First stop band for sound in a laminate of two layers

Longitudinal waves cross an infinite laminate of period 1, obeying −(p u′)′ = λ w u with λ = (2πν)². Its layers have thicknesses d = 0.2 and 0.8, moduli p = 2 and 2, and densities w = 2 and 8. Bound the frequencies ν₁ and ν₂ at the edges of the first gap.

Bounds are rounded outwards (lower ones down, upper ones up). Percentages come from the printed numbers, and those after “at least” are rounded down.

The edges are the two lowest antiperiodic eigenvalues λⱼ = 1/xⱼ, and by Hadamard's theorem the period's transfer matrix has (2 + tr T)/4 = Π(1 − λxⱼ). A layer with r = d/p, m = wd and φ² = λrm multiplies (u, pu′) by [[cos φ, r sin φ/φ], [−λm sin φ/φ, cos φ]]. The running product T is a power series with exact rational coefficients, shown here cut short and rounded:

through layer | r | m | T₁₁ | T₁₂ | T₂₁ | T₂₂
1 | 0.1 | 0.4 | 1 − 0.02λ + 6.6667×10⁻⁵λ² | 0.1 − 0.00066667λ | −0.4λ + 0.0026667λ² | 1 − 0.02λ + 6.6667×10⁻⁵λ²
2 | 0.4 | 6.4 | 1 − 1.46λ + 0.36807λ² | 0.5 − 0.30733λ | −6.8λ + 3.3733λ² | 1 − 1.94λ + 0.57607λ²

The full, unrounded product has
(2 + tr T)/4 ≈ 1 − 0.85 λ + 0.2360333 λ² − 0.02591844 λ³ + 0.001514507 λ⁴ − 5.484759×10⁻⁵ λ⁵ + …

The xⱼ are the Green's operator's eigenvalues, all positive, and Newton's identities give its traces sₙ = Σ xⱼⁿ:
s₁ = Σr Σm/4 = 0.5×6.8/4 = 0.85
s₂ ≈ 0.85 s₁ − 0.2360333 × 2 ≈ 0.2504334
s₃ ≈ 0.85 s₂ − 0.2360333 s₁ + 0.02591844 × 3 ≈ 0.08999541
s₄ ≈ 0.85 s₃ − 0.2360333 s₂ + 0.02591844 s₁ − 0.001514507 × 4 ≈ 0.03335812
s₅ ≈ 0.85 s₄ − 0.2360333 s₃ + 0.02591844 s₂ − 0.001514507 s₁ + 5.484759×10⁻⁵ × 5 ≈ 0.01259024

Since x₁ ≤ s₁, ν₁ ≥ 0.172 (Lyapunov, Krein). The ratio sₙ/sₙ₋₁ bounds x₁ from below, being a weighted mean of the xⱼ. Likewise the roots of (s₃ − xs₂)(s₅ − xs₄) = (s₄ − xs₃)² are Ritz values, and bound x₁ and x₂ from below. From these s₂ to s₅, x² − 0.592350x + 0.0796647 ≈ 0, so x₁ ≥ 0.38592 and x₂ ≥ 0.206. Each leaves less of s₅ for the other: x₁⁵ + x₂⁵ ≤ s₅, with x₂ ≤ x₁, gives x₁ ≤ 0.41439 and x₂ ≤ 0.332. The exact traces confirm all four. Without rounding, in terms of ν = 1/(2π√x), and ending at other traces, against a true gap of about 0.042776 (uncertified, from the roots of 2 + tr T):

last trace | ν₁ | ν₂ | share of the gap proved
1 | ≥ 0.172 | ≥ 0.244 | none
2 | [0.224, 0.294] | ≥ 0.267 | none
3 | [0.237, 0.266] | ≥ 0.268 | 4.68%
4 | [0.243, 0.261] | [0.271, 0.715] | 23.4%
5 | [0.2472, 0.2562] | [0.276, 0.351] | 46.3%
6 | [0.2504, 0.2522] | [0.287, 0.301] | 81.4%
7 | [0.25111, 0.25130] | [0.2929, 0.2949] | 97.3%
8 | [0.251184, 0.251203] | [0.29382, 0.29409] | 99.6%
9 | [0.2511917, 0.2511936] | [0.293948, 0.293985] | 99.9%

Nine traces take 15 ms and forbid 0.2511936 < ν < 0.293948, a band 16% as wide as its central frequency. By their upper bounds, the two edges supply at least 47% and 34% of s₁, and 71% and 27% of s₃. The travel time is Σ√(rm) ≈ 0.200 + 1.60, so Bragg's condition gives ν ≈ 0.278, inside the gap.